Frustrating spins 1 on a ring of 6 with one edge capped

All 7 sites have spin s = 1. H = Σ J Sᵢ·Sⱼ over 8 bonds:
J = 1 on 1–6, 1–7, 2–3, 2–7, 3–4, 5–6
J = x on 1–2, 4–5
As x rises from 0, bound the first point x* at which the ground state's total spin changes.

Bounds are rounded outwards (lower ones down, upper ones up), and the intercepts and slopes of the states' lines are rounded up. Percentages come from the printed bounds.

Write H = A + xB. For x ≤ 0, Lieb–Mattis applies to the sublattices {1,2,4,5} and {3,6,7}, of spins 4×1 = 4 and 3×1 = 3, so S = 1. Let E be the lowest energy with S = 1, and F that of the other 7 sectors. Certified diagonalization (<0.1 s) gives, at x = 0:
S | multiplets | energy ≥ | slope ⟨B⟩ ≤
0 | 36 | −8.304 | −0.636
1 | 91 | −8.635 | 1.388
2 | 105 | −7.524 | 1.508
3 | 84 | −5.903 | 1.608
4 | 49 | −3.748 | 1.752
The 3 sectors left out have energy ≥ −1.075.

Split B into solvable pieces:
  S₁·S₂ ≥ −1×(1 + 1) = −2
  S₄·S₅ ≥ −1×(1 + 1) = −2
So B ≥ −2 − 2 = −4. By Weyl, F ≥ −8.304 − 4x while E's state at x = 0 gives E ≤ −8.634 + 1.388x, so x* ≥ 0.33/5.388 ≥ 0.0612.

E and F are concave, so they lie above their chords and below their states' lines ⟨A⟩ + x⟨B⟩. The spin holds while one of E's lines is under F's chords, and has changed once one of F's lines is under E's chords. A coarse scan first finds the spin changed at x = 0.5, so start there.
x = 0.5: E ≥ −8.153 with line −8.211 + 0.118x, and F ≥ −8.718 (S = 0) with line −8.191 − 1.052x.
  −8.634 + 1.388x minus F's chord is −0.33 at 0 and 0.778 at 0.5, so x* ≥ 0.5×0.33/1.108 ≥ 0.148.
  S = 0's line from x = 0, −8.303 − 0.636x, minus E's chord is 0.332 at 0 and −0.468 at 0.5, so x* ≤ 0.5×0.332/0.8 ≤ 0.208.
x = 0.18: E ≥ −8.403 with line −8.613 + 1.169x, and F ≥ −8.43 (S = 0) with line −8.291 − 0.762x.
  −8.613 + 1.169x minus F's chord is −0.309 at 0 and 0.02742 at 0.18, so x* ≥ 0.18×0.309/0.33642 ≥ 0.1653.
  −8.291 − 0.762x minus E's chord is 0.344 at 0 and −0.02516 at 0.18, so x* ≤ 0.18×0.344/0.36916 ≤ 0.1678.
x = 0.167: E ≥ −8.4184 with line −8.6166 + 1.1879x, and F ≥ −8.4193 (S = 0) with line −8.2935 − 0.7526x.
  −8.6166 + 1.1879x minus F's chord is −0.3126 at 0 and 0.0010793 at 0.167, so x* ≥ 0.167×0.3126/0.3136793 ≥ 0.1664.
  −8.2935 − 0.7526x minus E's chord is 0.3415 at 0 and −0.0007842 at 0.167, so x* ≤ 0.167×0.3415/0.3422842 ≤ 0.1667.

So 0.1664 ≤ x* ≤ 0.1667. The width is 0.18% of the lower end, and Weyl's bound reached 37% of that end. To first order in x, S = 0 would cross at (−8.304 + 8.635)/(1.388 + 0.636) ≈ 0.164. Classical spins start to cant near 0.146. Further diagonalization finds a ground state with S = 0 at x = 0.167, 0.5 and 1; S = 1 at x = 1.5, 2, 3, 5 and 10.